Order of two Bloch levels at Γ in a base-centred orthorhombic lattice with space group Ama2

A particle in the infinite continuum has H = −∇² + V, with

V = −C₁ − C₂ − C₃
C₁ = cos y cos z
C₂ = cos y sin z
C₃ = sin x sin y cos z

The coordinates are the phases bᵢ·r of the conventional cell's reciprocal basis, so ∇² = ∂x² + 0.75∂y² + 1.25∂z², with energies in units of ħ²b₁²/2m. Reciprocal vectors G = (h, j, l) have integer entries with j + l even, and |G|² = h² + 0.75j² + 1.25l².

At Bloch vector k = (0, 0, 0), sector A is even under (x, y, z) → (−x + π, y, z), and odd under (−x, −y, z). Sector B is odd under (−x + π, y, z) and (x + π, −y, z). Bound their lowest levels, E_A and E_B, and Δ = E_B − E_A.

Bounds are rounded outwards (lower ones down, upper ones up). Percentages, and bounds on Δ for this V, come from the printed numbers.

Term by term V ≥ −(1×1 + 1×1 + 1×1) = −3, and subdividing the cell proves V ≥ v = −1.62.

Sector A has symmetrized waves of kinetic energy 1, 2, 2, …, of which eleven are needed.

function | kinetic energy t | mean square
f₁ = sin x | 1 | 1/2
f₂ = sin y cos z | 2 | 1/4
f₃ = sin x cos y sin z | 3 | 1/8
f₄ = sin x cos y cos z | 3 | 1/8
f₅ = sin 2y | 3 | 1/2
f₆ = sin x cos 2y | 4 | 1/4
f₇ = cos 2x sin y cos z | 6 | 1/8
f₈ = sin x cos 2z | 6 | 1/4
f₉ = sin 2y sin 2z | 8 | 1/4
f₁₀ = sin 2y cos 2z | 8 | 1/4
f₁₁ = sin x cos 2y cos 2z | 9 | 1/8

C₁f₁ = f₄
C₂f₁ = f₃
C₃f₁ = (1/2) f₂ − (1/2) f₇
Vf₁ = −0.5 f₂ − f₃ − f₄ + 0.5 f₇
C₁f₂ = (1/4) f₅ + (1/4) f₁₀
C₂f₂ = (1/4) f₉
C₃f₂ = (1/4) f₁ − (1/4) f₆ + (1/4) f₈ − (1/4) f₁₁
Vf₂ = −0.25 f₁ − 0.25 f₅ + 0.25 f₆ − 0.25 f₈ − 0.25 f₉ − 0.25 f₁₀ + 0.25 f₁₁

So f₁ has energy θ = 1, and squared couplings (after normalization) w₂ = 0.5²/2 = 0.125, w₃ = 1²/4 = 0.25, w₄ = 1²/4 = 0.25 and w₇ = 0.5²/4 = 0.0625. Orthogonal to f₁ and f₂, H ≥ t + v ≥ 2 − 1.62 = 0.38. So E = 0.379 is a lower bound if the Schur complement of H − E on f₁ and f₂ is nonnegative. Each other function lowers that by at most the product of its couplings over t + v − E, which leaves 1/2 × [[a, b], [b, c]], with
a = 0.621 − 0.5/1.001 − 0.0625/4.001 ≥ 0.1058
c = 0.8105 − 0.0625/1.001 − 0.03125/2.001 − 0.03125/4.001 − 0.0625/6.001 − 0.015625/7.001 ≥ 0.7119
b = −0.25
As a > 0 and ac ≥ b², E_A ≥ 0.379. From above, f₁ + u f₂ has energy (1 − 0.5 u + u²)/(1 + 0.5 u²), and u = 0.45 gives E_A ≤ 0.888.

Sector B starts at t = 1, 3, 3, …, of which eleven are needed.

function | t | mean square
g₁ = cos x | 1 | 1/2
g₂ = cos x cos y cos z | 3 | 1/8
g₃ = cos x cos y sin z | 3 | 1/8
g₄ = cos x cos 2y | 4 | 1/4
g₅ = sin 2x sin y cos z | 6 | 1/8
g₆ = cos x cos 2z | 6 | 1/4
g₇ = cos x sin 2z | 6 | 1/4
g₈ = sin 2x sin 2y | 7 | 1/4
g₉ = cos x cos 2y cos 2z | 9 | 1/8
g₁₀ = cos x cos 2y sin 2z | 9 | 1/8
g₁₁ = sin 2x sin 2y cos 2z | 12 | 1/8

C₁g₁ = g₂
C₂g₁ = g₃
C₃g₁ = (1/2) g₅
Vg₁ = −g₂ − g₃ − 0.5 g₅
C₁g₂ = (1/4) g₁ + (1/4) g₄ + (1/4) g₆ + (1/4) g₉
C₂g₂ = (1/4) g₇ + (1/4) g₁₀
C₃g₂ = (1/8) g₈ + (1/8) g₁₁
Vg₂ = −0.25 g₁ − 0.25 g₄ − 0.25 g₆ − 0.25 g₇ − 0.125 g₈ − 0.25 g₉ − 0.25 g₁₀ − 0.125 g₁₁

Here θ = 1, and w₂ = 1²/4 = 0.25, w₃ = 1²/4 = 0.25 and w₅ = 0.5²/4 = 0.0625. Keeping g₁ and g₂, with E = 0.566 below 3 − 1.62:
a = 0.434 − 0.25/0.814 − 0.0625/3.814 ≥ 0.1104
c = 0.6085 − 0.03125/1.814 − 0.0625/3.814 − 0.0078125/4.814 − 0.03125/6.814 − (1/256)/9.814 ≥ 0.5682
b = −0.25
As a > 0 and ac ≥ b², E_B ≥ 0.566. From above, g₁ + u g₂ has energy (1 − 0.5 u + 0.75 u²)/(1 + 0.25 u²), and u = 0.47 gives E_B ≤ 0.882.

So far −0.322 ≤ Δ ≤ 0.503, which leaves the order open. Now let P project on a sector's n functions of least kinetic energy, listed above or not. Ritz's upper bound ignores the rest. Schur's lower bound keeps the couplings to them, but lowers V to −1.62 among them. Aronszajn's lowers W = V + 1.62 ≥ 0 to WP(PWP)⁻¹PW, and also bounds the second level, which Temple's inequality needs.

sector | n | Ritz (upper) | Schur | Aronszajn | Temple | (upper − best lower)/splitting | time
A | 1 | 1.00 | 0.11 | 0.24 | no bound | 813% | 3 ms
A | 3 | 0.89 | 0.39 | 0.49 | −0.78 | 428% | 3 ms
A | 7 | 0.678 | 0.650 | 0.652 | 0.573 | 28% | 3 ms
A | 16 | 0.6592 | 0.6569 | 0.6569 | 0.6447 | 2.5% | 4 ms
A | 36 | 0.657327 | 0.657310 | 0.657311 | 0.657114 | 0.017% | 6 ms
A | 80 | 0.65731226 | 0.65731222 | 0.65731222 | 0.65731152 | 4.3×10⁻⁵% | 13 ms
B | 1 | 1.00 | 0.44 | 0.55 | −0.49 | 481% | 4 ms
B | 3 | 0.776 | 0.735 | 0.740 | 0.699 | 38% | 3 ms
B | 8 | 0.7533 | 0.7502 | 0.7503 | 0.7440 | 3.2% | 4 ms
B | 21 | 0.750878 | 0.750827 | 0.750829 | 0.750611 | 0.052% | 4 ms
B | 49 | 0.75083444 | 0.75083376 | 0.75083377 | 0.75082820 | 0.00072% | 7 ms

Hence 0.09352151 ≤ Δ ≤ 0.09352222, and A is lower. Among all the levels at this k (uncertified), E_A is band 2 and E_B is band 3.

First-order perturbation theory gives Δ = 0, missing the splitting. Second order gives 1 − 0.125/1 − 0.5/2 − 0.0625/5 ≈ 0.6125 for A, which is provably too low, by about 48% of |Δ|. For B it gives 1 − 0.5/2 − 0.0625/5 ≈ 0.7375, which is provably too low, by about 14% of |Δ|.

With λV in place of V, the two unrounded second-order sums predict Δ ≈ 0.125 λ².

λ | predicted | certified Δ
−1 | 0.125 | [0.0935, 0.0936]
0.25 | 0.00781 | [0.00763, 0.00764]
0.5 | 0.0313 | [0.0286, 0.0287]
1 | 0.125 | [0.0935, 0.0936]
2 | 0.500 | [0.234, 0.235]
4 | 2.00 | [0.467, 0.468]